Raising a lower bound with dressed operators: two S–F σ bonds and one lone pair of sulfur difluoride with its F1–S–F3 angle at 135°

Sulfur difluoride (F₂S, SMILES FSF, with its heavy atoms numbered from the left), with its F1–S–F3 angle set to 135°. Bond lengths in Å: F1–S, S–F3 1.63. We keep 6 electrons in 5 localized RHF/cc-pVDZ orbitals, and freeze the other 28. Filled in the mean field: 1 = σ(F1–S), 2 = σ(S–F3), 3 = p(S). Empty: 4 = σ*(F1–S), 5 = σ*(S–F3).

Let a_p and b_p remove an up and a down electron from orbital p, and E_pq = a_p†a_q + b_p†b_q. Then H = Σ h_pq E_pq + ½ Σ (pq|rs) (E_pq E_rs − δ_qr E_ps) is defined by these rounded integrals, with h_pq = h_qp and (pq|rs) = (qp|rs) = (rs|pq). Any others are set to zero. That can drop small repulsion integrals. With that and the rounding, this H is only a model of the active space. Energies are in millihartree.
h11 = −3112, h22 = −3112, h33 = −2404, h44 = −2280, h55 = −2280, h12 = 25, h14 = 45, h15 = 4, h24 = −4, h25 = −45, h45 = 101
(11|11) = 840, (11|22) = 262, (11|33) = 367, (11|44) = 554, (11|55) = 348, (22|22) = 840, (22|33) = 367, (22|44) = 348, (22|55) = 554, (33|33) = 499, (33|44) = 407, (33|55) = 407, (44|44) = 483, (44|55) = 390, (55|55) = 483
(13|13) = 9, (14|14) = 147, (15|15) = 7, (23|23) = 9, (24|24) = 7, (25|25) = 147, (34|34) = 25, (35|35) = 25, (45|45) = 23
(11|12) = −6, (11|14) = 168, (11|15) = −11, (11|24) = −6, (11|25) = 54, (11|45) = −2, (22|12) = −6, (22|14) = −54, (22|15) = 6, (22|24) = 11, (22|25) = −168, (22|45) = −2, (33|14) = −61, (33|25) = 61, (33|45) = 3, (44|14) = 33, (44|15) = −2, (44|24) = −3, (44|25) = 45, (55|14) = −45, (55|15) = 3, (55|24) = 2, (55|25) = −33
(12|14) = −3, (12|15) = 2, (12|24) = −2, (12|25) = 3, (12|45) = −4, (13|34) = −14, (14|15) = −5, (14|25) = −10, (14|45) = 4, (15|24) = −4, (15|45) = −8, (23|35) = 14, (24|25) = −5, (24|45) = 8, (25|45) = −4, (34|35) = −3

E₀ is the lowest energy of this finite-basis H for 6 electrons with total spin 0. ⟨H⟩ is linear in the moments γ_pq = ⟨E_pq⟩ and Γ(pq|rs) = ⟨E_pq E_rs⟩ − δ_qr γ_ps, the spin-free one- and two-electron reduced density matrices (RDMs). As H is real, we can take the state to be real, with γ_pq = γ_qp and Γ(pq|rs) = Γ(rs|pq) = Γ(qp|sr). Minimizing ⟨H⟩ over all values of the moments that meet a chosen set of necessary conditions is a semidefinite program, and gives a lower bound (the variational 2-RDM method, or bootstrap).

Our operators are the excitations E_pq, the triplet excitations M_pq = √6 b_p†a_q, the singlet pairs S_pq = b_q a_p + b_p a_q, the triplet pairs T_pq = √6 a_q a_p, the hole pairs S† and T†, and c_p = √2 a_p and c†. The square roots only clear fractions. Averaging a state over all directions of its spin leaves γ and Γ unchanged, so we always do so, for trial states too. Then γ and Γ determine the averages of our operators' products, through ⟨a_p†a_q⟩ = γ_pq/2, ⟨a_p†b_r†b_s a_q⟩ = [2Γ(pq|rs) + Γ(ps|rq)]/6 and ⟨a_p†a_r†a_s a_q⟩ = [Γ(pq|rs) − Γ(ps|rq)]/6, and the same with a and b exchanged.

The N-representability conditions that we impose are:
- Sum rules, two for the number of electrons and one for the total spin: Σ γ_pp = 6, Σ_r Γ(pq|rr) = 5γ_pq and Σ_r Γ(pr|rq) = −γ_pq.
- The square O†O has ⟨O†O⟩ ≥ 0 for every real combination O of the operators in a chosen basis, so that their moment matrix ⟨A†B⟩ is positive semidefinite. It has a block for each type of operator, and the constant 1 counts as type E. Complete blocks give the P (S, T), Q (S†, T†) and G (E, M) conditions.

For a cubic operator O, the three-body terms cancel in the anticommutator {O†, O} = O†O + OO†, which we take as its square. So ⟨{O†, O}⟩ ≥ 0 is one more condition on the same moments (Erdahl). Cubic operators in the basis get blocks of their own, with entries ⟨{A†, B}⟩. The blocks Ec and Ma hold the products E_pq c_r (spin 1/2) and M_pq a_r (spin 3/2), and if complete they give the T2 condition. Sc and Ta hold S_pq c_r (spin 1/2) and T_pq a_r (spin 3/2), and give T1. Not all are independent, as S_pq c_r + S_qr c_p + S_rp c_q = 0.

This H is small enough to diagonalize, so we do that first. To make a trial state, we take the main kets of the exact lowest state, and optimize and round their amplitudes. This trial state, which we don't normalize, gives an upper bound. In its kets, pq creates the singlet pair a_p†b_q† + a_q†b_p†, and pp creates a_p†b_p†.
ψ = 1000|11 22 33⟩ − 85|11 33 55⟩ − 85|22 33 44⟩ − 42|11 22 44⟩ − 42|11 22 55⟩ + 19|11 22 45⟩ + 11|11 25 33⟩ − 11|14 22 33⟩ + 8|33 44 55⟩ + 7|11 33 45⟩ + 7|22 33 45⟩ + 4|11 44 55⟩ − 4|12 33 45⟩ + 4|22 44 55⟩ − 3|11 33 44⟩ − 3|22 33 55⟩ + 2|12 33 44⟩ + 2|12 33 55⟩ − |11 25 44⟩ + |14 22 55⟩ + |14 25 33⟩ + |14 33 55⟩ − |25 33 44⟩
Its energy is U ≈ −11156.503, and its correlation energy, counted from its first ket, is 28. The orbitals hold 1.99, 1.99, 1.99, 0.02 and 0.02 electrons, each rounded separately. By the gap we mean U minus the lower bound, and by a gain or loss a rise or fall of the lower bound. We also use E₀ to judge our progress and decide when to stop.

We start with every linear and quadratic operator in the basis. The bound is then −11157.498.

The solver's cost grows with the size of the moment matrix, so here we add dressed operators: fixed combinations of up to 6 terms, each of which takes only one row. To find candidates, we take the matrix that each cubic block would have if it were complete, as 1 − θ times its value at the minimizer plus θ times its value in ψ. We search it for small submatrices with a negative eigenvalue, and round the lowest eigenvectors of the most promising. There are three ways to use each: imposing only its own square, adding it to the basis as one operator, so that it can mix with the others in its block, and adding each of its terms separately. Each way includes the one before. At each step we try each candidate as one operator, and keep the one that gains most. Afterwards we compare the three ways for the winner and a random sample of the others. Choices are made before rounding, and ties or very near ties are broken arbitrarily. Gains, losses and computed bounds follow from the rounded gaps, so a very small gain or loss shows as zero. Moments, matrix entries, weights and other diagnostics are each rounded from unrounded values, so they can disagree in the last digits, or show as zero when small. Numbers are computed in floating point unless they are called proved. Proved bounds are rounded outwards, and the windows between them come from the printed numbers, as do percentages. By the minimizer we mean the optimal moments, taken near their analytic centre if they aren't unique.

The dual solution is a certificate: it writes ⟨H⟩ as the bound plus nonnegative terms, such as weighted squares. A term's slack is its value in ψ, so the slacks add up to the gap and show where the bound, or ψ, falls short. In a tight certificate, an operator's square can therefore have a large weight only if the operator nearly annihilates ψ. A certificate's split into squares isn't unique, so squares that we quote in different places can come from different splits. If a square averages to −v at the minimizer, forcing it up to zero should raise the bound by about kv²/2, where k is its stiffness. A new operator often gains more than that, since it allows other squares too. One extra solve gives the stiffness of every square: 1/k = gᵀ(∇²Φ)⁻¹g, where g is the gradient of that average with respect to the independent moments, and Φ = −μ Σ log det is the interior-point solver's barrier, summed over the blocks and scalar inequalities, at the central path's point with μ = gap/200.

Step 1. The gap is 0.995. We try 13 candidates, and show 4.
Terms with most slack, taking at most one from each block: the square of E45 − E54 − 0.72 E12 + 0.72 E21 + … with weight 19 has 0.60.
The minimizer has Γ(11|22) = 3.963 (3.941 in ψ). For A = M12a4, B = M21a5, C = M41a2 and D = M51a2,
⟨{A†, A}⟩ = 3γ11 − 2Γ(11|22) − 2Γ(11|44) − Γ(12|21) − Γ(14|41) + Γ(22|44) − Γ(24|42) = 0.015
⟨{A†, B}⟩ = 0, ⟨{B†, B}⟩ = 3γ22 − 2Γ(11|22) + Γ(11|55) − Γ(12|21) − Γ(15|51) − 2Γ(22|55) − Γ(25|52) = 0.015
⟨{A†, C}⟩ = 3Γ(14|14) = −0.53, ⟨{B†, C}⟩ = −3Γ(24|25) = −0.02, ⟨{C†, C}⟩ = 3γ44 + Γ(11|22) − 2Γ(11|44) − Γ(12|21) − Γ(14|41) − 2Γ(22|44) − Γ(24|42) = 5.97
⟨{A†, D}⟩ = 3Γ(14|15) = 0.02, ⟨{B†, D}⟩ = −3Γ(25|25) = 0.53, ⟨{C†, D}⟩ = 3γ45 − 2Γ(11|45) − Γ(14|51) − 2Γ(22|45) − Γ(24|52) = 0.01, ⟨{D†, D}⟩ = 3γ55 + Γ(11|22) − 2Γ(11|55) − Γ(12|21) − Γ(15|51) − 2Γ(22|55) − Γ(25|52) = 5.97
So O = A + B + 0.1C − 0.1D has ⟨{O†, O}⟩ = −0.071, against 0.072 in ψ.
θ | O | ⟨{O†, O}⟩ | in ψ | k | kv²/2 | gain from its square | as one operator | as separate terms
0.7 | E22c5 − 0.8 E55c5 − 0.64 E11c5 − 0.35 E33c5 − 0.3 E44c5 − 0.24 E52c2 | −0.040 | 0.010 | 620 | 0.50 | 0.317 | 0.317 | 0.322
0.7 | E55c5 − 0.76 E22c5 + 0.4 E11c5 + 0.35 E33c5 + 0.21 E52c2 | −0.039 | 0.014 | 600 | 0.46 | 0.284 | 0.284 | 0.288
0 | M12a4 + M21a5 + 0.1 M41a2 − 0.1 M51a2 | −0.071 | 0.072 | 80 | 0.20 | 0.129 | 0.129 | 0.132
0.7 | M31a3 − M33a5 | −0.0014 | 0 | 4400 | 0.004 | 0.003 | 0.003 | 0.003
We keep E22c5 − 0.8 E55c5 − 0.64 E11c5 − 0.35 E33c5 − 0.3 E44c5 − 0.24 E52c2. To see why E11c5 and E22c5 go together, note that (E11c5)†|11 22 33⟩ = (E22c5)†|11 22 33⟩. So this ket of ψ is annihilated by the adjoint of E11c5 − E22c5. Its square averages to 0.12 in ψ, against 7.9 for E11c5 alone.

Step 2. The gap is 0.678. We try 12 candidates, and show 6.
Terms with most slack: the square of E14 + 0.98 E25 − 0.76 E45 + 0.74 E54 + … with weight 11 has 0.19; the square of E22c5 − 0.8 E55c5 − 0.64 E11c5 − 0.35 E33c5 + … with weight 15 has 0.15; the square of M14 − 0.49 M25 − 0.48 M44 − 0.28 M55 + … with weight 61 has 0.05.
The minimizer has Γ(12|54) = 0.009 (0.003 in ψ; coefficient −8 in ⟨H⟩, counting every term with this moment) and Γ(24|42) = −0.0164 (−0.0188 in ψ; coefficient 7 in ⟨H⟩). For A = M11a4, B = M22a4 and C = M21a5,
⟨{A†, A}⟩ = 3γ11 − 3Γ(11|11) − Γ(11|44) − 2Γ(14|41) = 0.0011
⟨{A†, B}⟩ = −Γ(11|22) − 2Γ(12|21) = −0.0009, ⟨{B†, B}⟩ = 3γ22 − 3Γ(22|22) − Γ(22|44) − 2Γ(24|42) = 0.0017
⟨{A†, C}⟩ = −2Γ(12|54) − Γ(14|52) = −0.0130, ⟨{B†, C}⟩ = Γ(12|54) − Γ(14|52) = 0.013, ⟨{C†, C}⟩ = 3γ22 − 2Γ(11|22) + Γ(11|55) − Γ(12|21) − Γ(15|51) − 2Γ(22|55) − Γ(25|52) = 0.070
So O = A − 0.8B + 0.3C has ⟨{O†, O}⟩ = −0.0041, against 0.0038 in ψ.
θ | O | ⟨{O†, O}⟩ | in ψ | k | kv²/2 | gain from its square | as one operator | as separate terms
0 | M41a4 − 0.8 M51a5 + 0.8 M52a5 + 0.6 M41a5 + 0.3 M52a4 − 0.05 M14a5 | −0.010 | 0.013 | 1500 | 0.075 | 0.072 | 0.072 | 0.083
0.7 | M41a4 − M52a5 + 0.5 M42a5 − 0.5 M51a4 − 0.02 M14a5 − 0.02 M24a5 | −0.0055 | 0.00063 | 12000 | 0.18 | 0.110 | 0.110 | 0.116
0.7 | M42a4 + 0.5 M42a5 − 0.01 M14a5 − 0.01 M24a5 − 0.01 M41a2 | −0.0021 | 0.00042 | 10000 | 0.022 | 0.026 | 0.026 | 0.029
0 | M11a4 − 0.8 M22a4 + 0.3 M21a5 | −0.0041 | 0.0038 | 11000 | 0.092 | 0.087 | 0.087 | 0.093
0 | S11c4 − 0.5 S33c4 + 0.3 S11c5 + 0.02 S44c5 − 0.01 S55c4 | −0.0030 | 0.0039 | 3900 | 0.018 | 0.016 | 0.016 | 0.025
0.7 | S44c3 − S55c3 + 0.08 S11c3 − 0.08 S22c3 | −0.010 | 0.0001 | 1300 | 0.065 | 0.049 | 0.049 | 0.049
We keep M41a4 − M52a5 + 0.5 M42a5 − 0.5 M51a4 − 0.02 M14a5 − 0.02 M24a5. Since M51a4 takes an electron from the nearly empty σ*(F1–S), and its adjoint puts an electron into the nearly full σ(F1–S), both nearly annihilate ψ, and its square averages to only 0.011 there.

Step 3. The gap is 0.568. We try 13 candidates, and show 4.
The minimizer has Γ(12|54) = 0.009 (0.003 in ψ; coefficient −8 in ⟨H⟩) and Γ(15|51) = −0.0159 (−0.0188 in ψ; coefficient 7 in ⟨H⟩). For A = M11a5, B = M22a5 and C = M12a4,
⟨{A†, A}⟩ = 3γ11 − 3Γ(11|11) − Γ(11|55) − 2Γ(15|51) = 0.0006
⟨{A†, B}⟩ = −Γ(11|22) − 2Γ(12|21) = −0.0007, ⟨{B†, B}⟩ = 3γ22 − 3Γ(22|22) − Γ(22|55) − 2Γ(25|52) = 0.001
⟨{A†, C}⟩ = Γ(12|54) − Γ(14|52) = 0.013, ⟨{B†, C}⟩ = −2Γ(12|54) − Γ(14|52) = −0.013, ⟨{C†, C}⟩ = 3γ11 − 2Γ(11|22) − 2Γ(11|44) − Γ(12|21) − Γ(14|41) + Γ(22|44) − Γ(24|42) = 0.070
So O = A − 0.8B − 0.3C has ⟨{O†, O}⟩ = −0.0054, against 0.0039 in ψ.
θ | O | ⟨{O†, O}⟩ | in ψ | k | kv²/2 | gain from its square | as one operator | as separate terms
0 | E21c4 − 0.3 E54c4 − 0.1 E12c4 + 0.1 E45c4 − 0.01 E53c3 | −0.0016 | 0.0021 | 14000 | 0.018 | 0.014 | 0.016 | 0.021
0 | M11a5 − 0.8 M22a5 − 0.3 M12a4 | −0.0054 | 0.0039 | 4500 | 0.066 | 0.047 | 0.047 | 0.055
0 | M22a4 − 0.9 M11a4 − 0.3 M21a5 | −0.0052 | 0.0038 | 4200 | 0.057 | 0.047 | 0.048 | 0.053
0 | S55c2 + 0.04 S33c2 | −0.0012 | 0.00024 | 48000 | 0.035 | 0.025 | 0.025 | 0.028
We keep M22a4 − 0.9 M11a4 − 0.3 M21a5. Since M21a5 puts an electron into the nearly full σ(S–F3), and its adjoint puts an electron into the nearly full σ(F1–S), both nearly annihilate ψ, and its square averages to only 0.086 there.

Step 4. The gap is 0.520. We try 12 candidates, and show 6.
Slack in each block or other part of the certificate, leaving out any that rounds to zero: E 0.08, M 0.04, S 0.06, S† 0.03, T† 0.05, Ec 0.19, Ma 0.07.
The minimizer has γ55 = 0.0204 (0.0191 in ψ) and γ44 = 0.0202 (0.0191 in ψ). For A = S44c3, B = S55c3, C = S11c3 and D = S22c3,
⟨{A†, A}⟩ = 8 − 4γ33 − 8γ44 + 4Γ(33|44) + 4Γ(44|44) = 0.0680
⟨{A†, B}⟩ = 4Γ(45|45) = 0.0208, ⟨{B†, B}⟩ = 8 − 4γ33 − 8γ55 + 4Γ(33|55) + 4Γ(55|55) = 0.0705
⟨{A†, C}⟩ = 4Γ(14|14) = −0.684, ⟨{B†, C}⟩ = 4Γ(15|15) = −0.034, ⟨{C†, C}⟩ = 8 − 8γ11 − 4γ33 + 4Γ(11|11) + 4Γ(11|33) = 7.90
⟨{A†, D}⟩ = 4Γ(24|24) = −0.042, ⟨{B†, D}⟩ = 4Γ(25|25) = −0.679, ⟨{C†, D}⟩ = 4Γ(12|12) = 0.01, ⟨{D†, D}⟩ = 8 − 8γ22 − 4γ33 + 4Γ(22|22) + 4Γ(22|33) = 7.90
So O = A − 0.9B + 0.08C − 0.07D has ⟨{O†, O}⟩ = −0.0074, against 0.00031 in ψ.
θ | O | ⟨{O†, O}⟩ | in ψ | k | kv²/2 | gain from its square | as one operator | as separate terms
0 | M44a5 − 0.8 M33a5 + 0.7 M33a4 + 0.6 M54a5 + 0.1 M41a5 | −0.0060 | 0.00074 | 1300 | 0.023 | 0.015 | 0.015 | 0.035
0.7 | S44c3 − S55c3 + 0.08 S11c3 − 0.08 S22c3 | −0.0076 | 0.00010 | 700 | 0.020 | 0.007 | 0.007 | 0.007
0 | S44c3 − 0.8 S55c3 + 0.2 S34c5 + 0.08 S11c3 − 0.06 S22c3 | −0.0071 | 0.00061 | 820 | 0.021 | 0.006 | 0.006 | 0.008
0 | S44c3 − 0.9 S55c3 + 0.08 S11c3 − 0.07 S22c3 | −0.0074 | 0.00031 | 830 | 0.023 | 0.007 | 0.007 | 0.007
0.7 | S44c3 − 0.9 S55c3 + 0.2 S34c5 + 0.08 S11c3 − 0.07 S22c3 | −0.0079 | 0.00022 | 710 | 0.022 | 0.007 | 0.007 | 0.008
0 | S44c1 + 0.04 S33c1 | −0.00088 | 0.00024 | 37000 | 0.014 | 0.013 | 0.013 | 0.015
We keep M44a5 − 0.8 M33a5 + 0.7 M33a4 + 0.6 M54a5 + 0.1 M41a5.

Step 5. The gap is 0.505. We try 13 candidates, and show 5.
Terms with most slack: the square of E22c5 − 0.8 E55c5 − 0.64 E11c5 − 0.35 E33c5 + … with weight 19 has 0.19; the square of M22a4 − 0.9 M11a4 − 0.3 M21a5 + 0.17 M44a5 + … with weight 14 has 0.05; the square of E25 − 0.26 E14 + 0.09 E52 + 0.11 + … with weight 239 has 0.038.
The minimizer has Γ(44|55) = 0.008 (0.001 in ψ) and Γ(24|42) = −0.0168 (−0.0188 in ψ; coefficient 7 in ⟨H⟩). For A = M42a4, B = M54a5, C = M42a5 and D = M41a5,
⟨{A†, A}⟩ = 3γ44 − Γ(22|44) − 2Γ(24|42) − 3Γ(44|44) = 0.00537
⟨{A†, B}⟩ = Γ(24|55) + 2Γ(25|54) = 0.00086, ⟨{B†, B}⟩ = 3γ55 − Γ(44|55) − 2Γ(45|54) − 3Γ(55|55) = 0.0014
⟨{A†, C}⟩ = Γ(22|45) − Γ(24|52) − 3Γ(44|45) = −0.00608, ⟨{B†, C}⟩ = −3Γ(24|54) = 0.00104, ⟨{C†, C}⟩ = 3γ44 − 2Γ(22|44) + Γ(22|55) − Γ(24|42) − Γ(25|52) − 2Γ(44|55) − Γ(45|54) = 0.0104
⟨{A†, D}⟩ = Γ(12|54) − Γ(14|52) = 0.0103, ⟨{B†, D}⟩ = −3Γ(14|54) = −0.0010, ⟨{C†, D}⟩ = −2Γ(12|44) + Γ(12|55) − Γ(14|42) − Γ(15|52) = 0.0001, ⟨{D†, D}⟩ = 3γ44 − 2Γ(11|44) + Γ(11|55) − Γ(14|41) − Γ(15|51) − 2Γ(44|55) − Γ(45|54) = 0.080
So O = A − 0.8B + 0.6C − 0.1D has ⟨{O†, O}⟩ = −0.0011, against 0.0012 in ψ.
θ | O | ⟨{O†, O}⟩ | in ψ | k | kv²/2 | gain from its square | as one operator | as separate terms
0 | M54a5 − 0.9 M42a4 − 0.9 M42a5 + 0.7 M52a5 + 0.3 M41a5 + 0.3 M51a4 | −0.0037 | 0.0047 | 560 | 0.004 | 0.005 | 0.014 | 0.035
0 | M42a4 − 0.8 M54a5 + 0.6 M42a5 − 0.1 M41a5 | −0.0011 | 0.0012 | 3200 | 0.002 | 0.003 | 0.014 | 0.019
0 | M11a5 − 0.9 M11a2 − 0.7 M21a4 − 0.7 M22a5 − 0.4 M12a4 | −0.0033 | 0.0049 | 2800 | 0.015 | 0.013 | 0.020 | 0.029
0.7 | S55c2 + 0.2 S22c5 − 0.1 S33c5 + 0.04 S33c2 − 0.04 S44c2 − 0.003 S44c5 | −0.0017 | 0.00020 | 28000 | 0.040 | 0.030 | 0.030 | 0.033
0.7 | S55c2 + 0.04 S33c2 − 0.04 S44c2 | −0.0011 | 0.00008 | 42000 | 0.025 | 0.021 | 0.021 | 0.022
We keep S55c2 + 0.2 S22c5 − 0.1 S33c5 + 0.04 S33c2 − 0.04 S44c2 − 0.003 S44c5. Note that S55c2|11 22 55⟩ = S33c2|11 22 33⟩. These kets have amplitudes −42 and 1000 in ψ, so they cancel in S55c2 + 0.042 S33c2. Its square averages to 0.00021 in ψ, against 0.014 for S55c2 alone.

Step 6. The gap is 0.475. We try 13 candidates, and show 5.
The minimizer has Γ(15|51) = −0.0165 (−0.0188 in ψ; coefficient 7 in ⟨H⟩) and Γ(11|24) = −0.004 (0.000 in ψ; coefficient −12 in ⟨H⟩). For A = M11a5, B = M42a4, C = M42a5 and D = M12a4,
⟨{A†, A}⟩ = 3γ11 − 3Γ(11|11) − Γ(11|55) − 2Γ(15|51) = 0.0013
⟨{A†, B}⟩ = 0, ⟨{B†, B}⟩ = 3γ44 − Γ(22|44) − 2Γ(24|42) − 3Γ(44|44) = 0.0052
⟨{A†, C}⟩ = −Γ(11|24) − 2Γ(12|41) = 0.0002, ⟨{B†, C}⟩ = Γ(22|45) − Γ(24|52) − 3Γ(44|45) = −0.0070, ⟨{C†, C}⟩ = 3γ44 − 2Γ(22|44) + Γ(22|55) − Γ(24|42) − Γ(25|52) − 2Γ(44|55) − Γ(45|54) = 0.0110
⟨{A†, D}⟩ = Γ(12|54) − Γ(14|52) = 0.0097, ⟨{B†, D}⟩ = 3γ14 − Γ(12|24) − 2Γ(14|22) − 3Γ(14|44) = −0.0056, ⟨{C†, D}⟩ = −3Γ(14|54) = −0.0011, ⟨{D†, D}⟩ = 3γ11 − 2Γ(11|22) − 2Γ(11|44) − Γ(12|21) − Γ(14|41) + Γ(22|44) − Γ(24|42) = 0.071
So O = A − 0.8B − 0.5C − 0.2D has ⟨{O†, O}⟩ = −0.0015, against 0.0015 in ψ.
θ | O | ⟨{O†, O}⟩ | in ψ | k | kv²/2 | gain from its square | as one operator | as separate terms
0 | M42a4 + M42a5 − 0.8 M52a5 − 0.7 M54a5 − 0.3 M41a5 − 0.3 M51a4 | −0.0058 | 0.0049 | 580 | 0.010 | 0.009 | 0.022 | 0.035
0.7 | M33a5 − 0.9 M33a4 − 0.4 M31a3 − 0.1 M11a5 | −0.0010 | 0.00001 | 4900 | 0.002 | 0.002 | 0.006 | 0.021
0 | M11a5 − 0.8 M42a4 − 0.5 M42a5 − 0.2 M12a4 | −0.0015 | 0.0015 | 8000 | 0.009 | 0.008 | 0.021 | 0.022
0.7 | S14c3 − S55c3 + 0.94 S44c3 + 0.1 S15c3 + 0.09 S11c3 − 0.08 S22c3 | −0.0049 | 0.00030 | 770 | 0.009 | 0.009 | 0.009 | 0.009
0.7 | S44c3 − S55c3 + 0.8 S14c3 + 0.09 S11c3 − 0.08 S22c3 | −0.0042 | 0.00031 | 860 | 0.008 | 0.009 | 0.009 | 0.009
We keep M42a4 + M42a5 − 0.8 M52a5 − 0.7 M54a5 − 0.3 M41a5 − 0.3 M51a4.

Step 7. The gap is 0.453. We try 13 candidates, and show 4.
The minimizer has γ44 = 0.0200 (0.0191 in ψ). For A = S44c1 and B = S33c1,
⟨{A†, A}⟩ = 8 − 4γ11 − 8γ44 + 4Γ(11|44) + 4Γ(44|44) = 0.01409
⟨{A†, B}⟩ = 4Γ(34|34) = −0.3411, ⟨{B†, B}⟩ = 8 − 4γ11 − 8γ33 + 4Γ(11|33) + 4Γ(33|33) = 7.90
So O = A + 0.04B has ⟨{O†, O}⟩ = −0.00056, against 0.00024 in ψ.
θ | O | ⟨{O†, O}⟩ | in ψ | k | kv²/2 | gain from its square | as one operator | as separate terms
0.7 | M44a5 + 0.7 M41a4 − 0.4 M51a4 − 0.2 M51a5 + 0.06 M41a5 + 0.06 M52a4 | −0.0014 | 0.00013 | 3000 | 0.003 | 0.004 | 0.007 | 0.038
0 | S44c1 + 0.04 S33c1 | −0.00056 | 0.00024 | 36000 | 0.006 | 0.006 | 0.007 | 0.009
0 | S44c1 + 0.5 S45c1 − 0.1 S55c1 − 0.05 S44c2 + 0.03 S33c1 − 0.01 S22c1 | −0.0014 | 0.00032 | 10000 | 0.010 | 0.012 | 0.022 | 0.040
0 | S14c3 − 0.9 S55c3 + 0.7 S44c3 + 0.07 S11c3 − 0.07 S22c3 | −0.0029 | 0.0010 | 890 | 0.004 | 0.004 | 0.004 | 0.005
We keep S44c1 + 0.5 S45c1 − 0.1 S55c1 − 0.05 S44c2 + 0.03 S33c1 − 0.01 S22c1. Note that S44c1|11 22 44⟩ = S33c1|11 22 33⟩. These kets have amplitudes −42 and 1000 in ψ, so they cancel in S44c1 + 0.042 S33c1. Its square averages to 0.00021 in ψ, against 0.014 for S44c1 alone.

Step 8. The gap is 0.431. We try 12 candidates, and show 5.
The minimizer has Γ(23|34) = 0.0018 (−0.0002 in ψ; coefficient 0 in ⟨H⟩). For A = M32a3 and B = M33a4,
⟨{A†, A}⟩ = 3γ33 − Γ(22|33) − 2Γ(23|32) − 3Γ(33|33) = −0.0001
⟨{A†, B}⟩ = 2Γ(23|34) + Γ(24|33) = 0.00041, ⟨{B†, B}⟩ = 3γ33 − 3Γ(33|33) − Γ(33|44) − 2Γ(34|43) = 0.0000
So O = A − B has ⟨{O†, O}⟩ = −0.00092, against 0 in ψ.
θ | O | ⟨{O†, O}⟩ | in ψ | k | kv²/2 | gain from its square | as one operator | as separate terms
0 | E24c1 + 0.3 E21c4 + 0.13 E21c1 − 0.1 E25c1 − 0.015 E52c1 | −0.000086 | 0.00040 | 51000 | <0.001 | 0.001 | 0.001 | 0.006
0 | M41a4 − 0.6 M42a4 + 0.35 M41a5 + 0.2 M52a4 − 0.03 M14a5 + 0.01 M24a5 | −0.0010 | 0.0034 | 8900 | 0.004 | 0.005 | 0.014 | 0.029
0 | M32a3 − M33a4 | −0.00092 | 0 | 2300 | 0.001 | 0.001 | 0.002 | 0.003
0 | M11a4 + 0.6 M21a2 − 0.5 M22a4 + 0.2 M21a5 − 0.2 M51a4 | −0.0011 | 0.0011 | 13000 | 0.008 | 0.007 | 0.014 | 0.018
0 | S45c2 + 0.7 S55c2 − 0.23 S44c2 − 0.1 S55c1 − 0.03 S11c2 | −0.0014 | 0.0020 | 6500 | 0.006 | 0.009 | 0.020 | 0.025
We keep S45c2 + 0.7 S55c2 − 0.23 S44c2 − 0.1 S55c1 − 0.03 S11c2.

Step 9. The gap is 0.411. We try 13 candidates, and show 4.
θ | O | ⟨{O†, O}⟩ | in ψ | k | kv²/2 | gain from its square | as one operator | as separate terms
0 | E24c1 + 0.1 E21c1 − 0.1 E25c1 + 0.1 E54c4 − 0.05 E21c4 − 0.017 E52c1 | −0.00011 | 0.00053 | 22000 | <0.001 | 0.001 | 0.002 | 0.008
0 | M41a4 − 0.3 M42a4 − 0.3 M51a4 + 0.2 M41a5 + 0.1 M52a4 − 0.02 M14a5 | −0.00075 | 0.00089 | 20000 | 0.006 | 0.010 | 0.027 | 0.050
0.7 | M22a5 − 0.6 M21a2 + 0.06 M12a4 − 0.05 M21a5 | −0.00050 | 0.000059 | 17000 | 0.002 | 0.002 | 0.006 | 0.016
0 | S45c1 − 0.5 S15c4 − 0.15 S55c1 − 0.12 S44c2 − 0.03 S33c1 − 0.022 S22c1 | −0.00051 | 0.0010 | 7100 | 0.001 | 0.004 | 0.006 | 0.019
We keep M41a4 − 0.3 M42a4 − 0.3 M51a4 + 0.2 M41a5 + 0.1 M52a4 − 0.02 M14a5.

Step 10. The gap is 0.384. We try 9 candidates, and show 5.
The minimizer has Γ(33|44) = 0.0308 (0.0297 in ψ) and Γ(34|35) = 0.046 (0.037 in ψ; coefficient −6 in ⟨H⟩). For A = M31a4, B = M31a5, C = M41a3 and D = M51a3,
⟨{A†, A}⟩ = 3γ33 − 2Γ(11|33) + Γ(11|44) − Γ(13|31) − Γ(14|41) − 2Γ(33|44) − Γ(34|43) = 0.01300
⟨{A†, B}⟩ = Γ(11|45) − Γ(14|51) − 2Γ(33|45) − Γ(34|53) = −0.00682, ⟨{B†, B}⟩ = 3γ33 − 2Γ(11|33) + Γ(11|55) − Γ(13|31) − Γ(15|51) − 2Γ(33|55) − Γ(35|53) = 0.051
⟨{A†, C}⟩ = −3Γ(34|34) = 0.2374, ⟨{B†, C}⟩ = −3Γ(34|35) = −0.137, ⟨{C†, C}⟩ = 3γ44 + Γ(11|33) − 2Γ(11|44) − Γ(13|31) − Γ(14|41) − 2Γ(33|44) − Γ(34|43) = 5.926
⟨{A†, D}⟩ = −3Γ(34|35) = −0.1369, ⟨{B†, D}⟩ = −3Γ(35|35) = 0.252, ⟨{C†, D}⟩ = 3γ45 − 2Γ(11|45) − Γ(14|51) − 2Γ(33|45) − Γ(34|53) = 0.004, ⟨{D†, D}⟩ = 3γ55 + Γ(11|33) − 2Γ(11|55) − Γ(13|31) − Γ(15|51) − 2Γ(33|55) − Γ(35|53) = 5.89
So O = A − 0.12B − 0.04C + 0.028D has ⟨{O†, O}⟩ = −0.00021, against 0.00040 in ψ.
θ | O | ⟨{O†, O}⟩ | in ψ | k | kv²/2 | gain from its square | as one operator | as separate terms
0.7 | M33a4 − 0.9 M32a3 − 0.4 M22a4 + 0.4 M54a5 − 0.2 M12a5 | −0.0010 | 0.00002 | 1500 | 0.001 | 0.001 | 0.003 | 0.006
0 | M31a4 − 0.12 M31a5 − 0.04 M41a3 + 0.028 M51a3 | −0.00021 | 0.00040 | 58000 | 0.001 | 0.002 | 0.002 | 0.003
0 | M51a5 − 0.9 M44a5 + 0.7 M51a4 − 0.1 M21a5 − 0.1 M52a4 | −0.0010 | 0.0013 | 2900 | 0.001 | 0.001 | 0.008 | 0.019
0 | M54a5 − 0.2 M41a4 + 0.1 M52a4 | −0.00016 | 0.00063 | 47000 | 0.001 | 0.001 | 0.008 | 0.013
0 | S15c4 + 0.5 S11c4 − 0.25 S33c4 + 0.1 S25c4 + 0.01 S33c1 − 0.01 S55c4 | −0.00065 | 0.0011 | 3200 | 0.001 | 0.001 | 0.006 | 0.019
We keep M51a5 − 0.9 M44a5 + 0.7 M51a4 − 0.1 M21a5 − 0.1 M52a4.

Step 11. The gap is 0.376. We try 10 candidates, and show 5.
Slack by part: E 0.055, M 0.022, S 0.011, S† 0.021, T† 0.043, Ec 0.150, Ma 0.055, Sc 0.019.
The minimizer has Γ(33|44) = 0.0306 (0.0297 in ψ) and Γ(34|35) = 0.044 (0.037 in ψ; coefficient −6 in ⟨H⟩). For A = M31a4, B = M31a5, C = M41a3 and D = M51a3,
⟨{A†, A}⟩ = 3γ33 − 2Γ(11|33) + Γ(11|44) − Γ(13|31) − Γ(14|41) − 2Γ(33|44) − Γ(34|43) = 0.01293
⟨{A†, B}⟩ = Γ(11|45) − Γ(14|51) − 2Γ(33|45) − Γ(34|53) = −0.00632, ⟨{B†, B}⟩ = 3γ33 − 2Γ(11|33) + Γ(11|55) − Γ(13|31) − Γ(15|51) − 2Γ(33|55) − Γ(35|53) = 0.050
⟨{A†, C}⟩ = −3Γ(34|34) = 0.2383, ⟨{B†, C}⟩ = −3Γ(34|35) = −0.133, ⟨{C†, C}⟩ = 3γ44 + Γ(11|33) − 2Γ(11|44) − Γ(13|31) − Γ(14|41) − 2Γ(33|44) − Γ(34|43) = 5.93
⟨{A†, D}⟩ = −3Γ(34|35) = −0.1329, ⟨{B†, D}⟩ = −3Γ(35|35) = 0.252, ⟨{C†, D}⟩ = 3γ45 − 2Γ(11|45) − Γ(14|51) − 2Γ(33|45) − Γ(34|53) = 0.004, ⟨{D†, D}⟩ = 3γ55 + Γ(11|33) − 2Γ(11|55) − Γ(13|31) − Γ(15|51) − 2Γ(33|55) − Γ(35|53) = 5.89
So O = A − 0.13B − 0.043C + 0.03D has ⟨{O†, O}⟩ = −0.00025, against 0.00042 in ψ.
θ | O | ⟨{O†, O}⟩ | in ψ | k | kv²/2 | gain from its square | as one operator | as separate terms
0 | E24c1 + 0.2 E21c4 + 0.12 E21c1 − 0.1 E25c1 − 0.016 E52c1 + 0.004 E42c1 | −0.000045 | 0.00032 | 41000 | <0.001 | 0.000 | 0.001 | 0.004
0 | M11a2 − M11a5 − 0.5 M31a3 − 0.4 M11a4 + 0.2 M12a4 + 0.01 M14a5 | −0.0011 | 0.00069 | 6000 | 0.004 | 0.004 | 0.007 | 0.023
0 | M54a5 + 0.8 M52a5 − 0.5 M44a5 − 0.4 M42a5 + 0.1 M52a4 | −0.0010 | 0.00037 | 7000 | 0.004 | 0.004 | 0.008 | 0.022
0 | M31a4 − 0.13 M31a5 − 0.043 M41a3 + 0.03 M51a3 | −0.00025 | 0.00042 | 75000 | 0.002 | 0.003 | 0.003 | 0.004
0.7 | S15c4 − 0.8 S14c5 + 0.4 S11c4 − 0.2 S33c4 + 0.013 S44c5 − 0.007 S55c4 | −0.0015 | 0.00044 | 2400 | 0.003 | 0.003 | 0.003 | 0.014
We keep M54a5 + 0.8 M52a5 − 0.5 M44a5 − 0.4 M42a5 + 0.1 M52a4.

With 11 dressed operators, the bound is −11156.871 and the gap is 0.368. We stop here to keep the program small. The operators' squares alone would leave a gap of 0.445, and their separate terms (36 operators) would leave 0.304.
For comparison, a greedy search with up to 11 plain operators picks these, with the gap after each: E11c1, E14c4, E22c1 and E44c1 → 0.795; E31c3 → 0.698; E21c1, E45c1 and E54c1 → 0.591; E41c1 → 0.565; E21c2 and E54c2 → 0.513.

Completing every cubic block would leave a gap of 0.023.

The sum-of-squares certificate for the conditions that we chose, rounded to rational numbers and verified in exact arithmetic, proves E₀ ≥ −11156.871. These are some of its main squares:
weight | operator | slack
340 | E14 + 0.09 E41 + 0.08 E15 − 0.09 + … | 0.028
304 | E25 + 0.09 E24 + 0.09 E52 + 0.05 + … | 0.019
145 | S11† + 0.48 S14† + 0.08 S44† − 0.04 S15† + … | 0.006
120 | S22† − 0.64 S25† + 0.08 S55† + 0.07 S24† + … | 0.005
59 | M25 + 0.53 M55 + 0.39 M22 + 0.26 M44 + … | 0.008
50 | M14 − 0.39 M44 − 0.38 M11 − 0.22 M22 + … | 0.009
Note that E14|22 33 44⟩ = E41|11 22 33⟩. These kets have amplitudes −85 and 1000 in ψ, so they cancel in E14 + 0.085 E41. Its square averages to 0.00067 in ψ, against 0.015 for E14 alone.

With the trial state, we have proved −11156.871 ≤ E₀ ≤ −11156.503, a window of 0.368, or 1.3% of ψ's correlation energy. Our earlier diagonalization gave E₀ ≈ −11156.525, so the lower bound is off by 0.346 and the upper by 0.022.